Casimir inequalities for a spin-(1, ½, ½, 1) Heisenberg strip with four sites, three squares and three hexagons per cell

Each cell n ∈ ℤ has spins aₙ, bₙ, cₙ and dₙ of lengths 1, ½, ½ and 1 (ħ = 1), and

H = Σₙ [aₙ·bₙ + cₙ·dₙ + aₙ·dₙ + bₙ·cₙ + bₙ·aₙ₊₁ + dₙ·cₙ₊₁ + cₙ·bₙ₊₁].

Bound the ground-state energy per cell, e, in exact rationals by adding angular momenta.

Bounds and percentage ranges are rounded outwards (lower ends down, upper ends up), but a fraction's decimal after ≈ is rounded to the nearest. The gap and percentages come from the printed bounds.

Averaged over n, let x = ⟨aₙ·bₙ + cₙ·dₙ⟩/2, y = ⟨aₙ·dₙ⟩, z = ⟨bₙ·cₙ⟩, u = ⟨bₙ·aₙ₊₁ + dₙ·cₙ₊₁⟩/2 and v = ⟨cₙ·bₙ₊₁⟩, so that e = 2x + y + z + 2u + v. A block here is two groups of spins, with one coupling inside each and one between them. The pairs in a group of total length A add up to [A(A + 1) − Σs(s + 1)]/2, and groups of lengths A ≥ B have a scalar product in [−B(A + 1), AB]. A block's lowest level, averaged over its images under the lattice's symmetries, is a linear inequality on the means, and a linear program combines these.

Single bonds give x ≥ −1, y ≥ −2, z ≥ −3/4, u ≥ −1 and v ≥ −3/4, so e ≥ −2 − 2 − 3/4 − 2 − 3/4 = −15/2 = −7.5.

Blocks of three spins:
- a₁·(b₁ + d₁) ≥ −1×(3/2 + 1), so x + y ≥ −5/2 (the last optimum had −3).
- b₁·(a₁ + a₂) ≥ −½×(2 + 1), so x + u ≥ −3/2 (was −2).
- d₁·(a₁ + c₂) ≥ −1×(3/2 + 1), so y + u ≥ −5/2 (was −3).
- c₁·(b₁ + b₂) ≥ −½×(1 + 1), so z + v ≥ −1 (was −3/2).
Then e = (1/2)(x + y) + (3/2)(x + u) + (1/2)(y + u) + (z + v) ≥ −5/4 − 9/4 − 5/4 − 1 = −23/4 = −5.75. An optimal point is x = −3/4, y = −7/4, z = −1/2, u = −3/4, v = −1/2.

Blocks of four spins:
- d₁·(a₁ + c₁ + c₂) ≥ −1×(2 + 1), so x + y + u ≥ −3 (was −13/4).
- b₁·(a₁ + c₁ + a₂) ≥ −½×(5/2 + 1), so x + z + u ≥ −7/4 (was −2).
- c₁·(b₁ + d₁ + b₂) ≥ −½×(2 + 1), so x + z + v ≥ −3/2 (was −7/4).
- b₂·(c₁ + a₂ + a₃) ≥ −½×(5/2 + 1), so x + u + v ≥ −7/4 (was −2).
- b₂·(c₁ + c₂ + a₃) ≥ −½×(2 + 1), so z + u + v ≥ −3/2 (was −7/4).
Then e = (x + y + u) + (1/3)(x + z + u) + (1/3)(x + z + v) + (1/3)(x + u + v) + (1/3)(z + u + v) ≥ −3 − 7/12 − 1/2 − 7/12 − 1/2 = −31/6 ≈ −5.1667. An optimal point is x = −2/3, y = −5/3, z = −5/12, u = −2/3, v = −5/12.

Blocks of five spins:
- b₂·(c₁ + a₂ + c₂ + a₃) ≥ −½×(3 + 1), so x + z + u + v ≥ −2 (was −13/6).
Then e = (x + y + u) + (x + z + u + v) ≥ −3 − 2 = −5. An optimal point is x = −1/2, y = −3/2, z = −1/4, u = −1, v = −1/4. Such blocks of six gain nothing in x, y, z, u and v alone.

All two-group blocks of up to six among seven consecutive spins (ordered a₁, b₁, c₁, d₁, a₂, …), with 15 unknowns, stay at −5.

From above, take products of blocks in which two groups at full length are coupled to their least total spin. The projection theorem gives the moments, and a bond between blocks has their product. Periods of 1 and 2 cells were searched.
- Single spins, repeated every cell: point a₁, c₁ up and b₁, d₁ down. Then x = −1/2, y = −1, z = −1/4, u = −1/2 and v = −1/4, so e ≤ −7/2 = −3.5.
- Pairs: nothing lower was found.
- Up to four spins, repeated every two cells: couple a₁ + c₁ + c₂ (spin 2) with d₁ to total spin 1, pointing up, so that, for example, ⟨a₁·d₁⟩ = −3/2, ⟨c₁·d₁⟩ = −3/4, ⟨aᶻ₁⟩ = 3/4, ⟨cᶻ₁⟩ = 3/8 and ⟨dᶻ₁⟩ = −1/2; couple b₁ + b₂ + d₂ (spin 2) with a₂ to total spin 1, pointing down, so that, for example, ⟨b₁·a₂⟩ = −3/4, ⟨a₂·d₂⟩ = −3/2, ⟨bᶻ₁⟩ = −3/8, ⟨dᶻ₂⟩ = −3/4 and ⟨aᶻ₂⟩ = 1/2. Then x = (−2×9/32 − 2×3/4)/4 = −33/64, y = −3/2, z = −9/64, u = (−2×3/4 − 2×9/32)/4 = −33/64 and v = −9/64, so e ≤ −123/32 ≈ −3.8438.

Numerically, locally translation-invariant density matrices on 9 spins certify e ≥ −4.764 (2 s for the best cluster tried), and a matrix-product state of bond dimension 32 certifies e ≤ −4.567 (2 s). The gap between the rational bounds −5 and −123/32 is 1.16, about 25% of |e| ≈ 4.567. By the numerical bounds, the rational lower bound's own error is 20 to 38% of that gap.

The matrix-product state has x = −0.6509, y = −1.5069, z = −0.3056, u = −0.5956 and v = −0.2620 (uncertified). Its excess over −5, which includes its own error, is the sum of each inequality's slack times its multiplier:

inequality | slack | multiplier | product
x + y + u ≥ −3 | 0.2466 | 1 | 0.2466
x + z + u + v ≥ −2 | 0.1859 | 1 | 0.1859

These products, from the rounded means, add up to 0.4325.

With coupling J on the v bonds, e = 2x + y + z + 2u + Jv. The inequalities above give:

J | optimal x, y, z, u, v | e ≥
0 to 1 | −1/2, −3/2, −1/4, −1, −1/4 | −19/4 − (1/4)J
1 to 4 | −1/2, −2, −1/4, −1/2, −3/4 | −17/4 − (3/4)J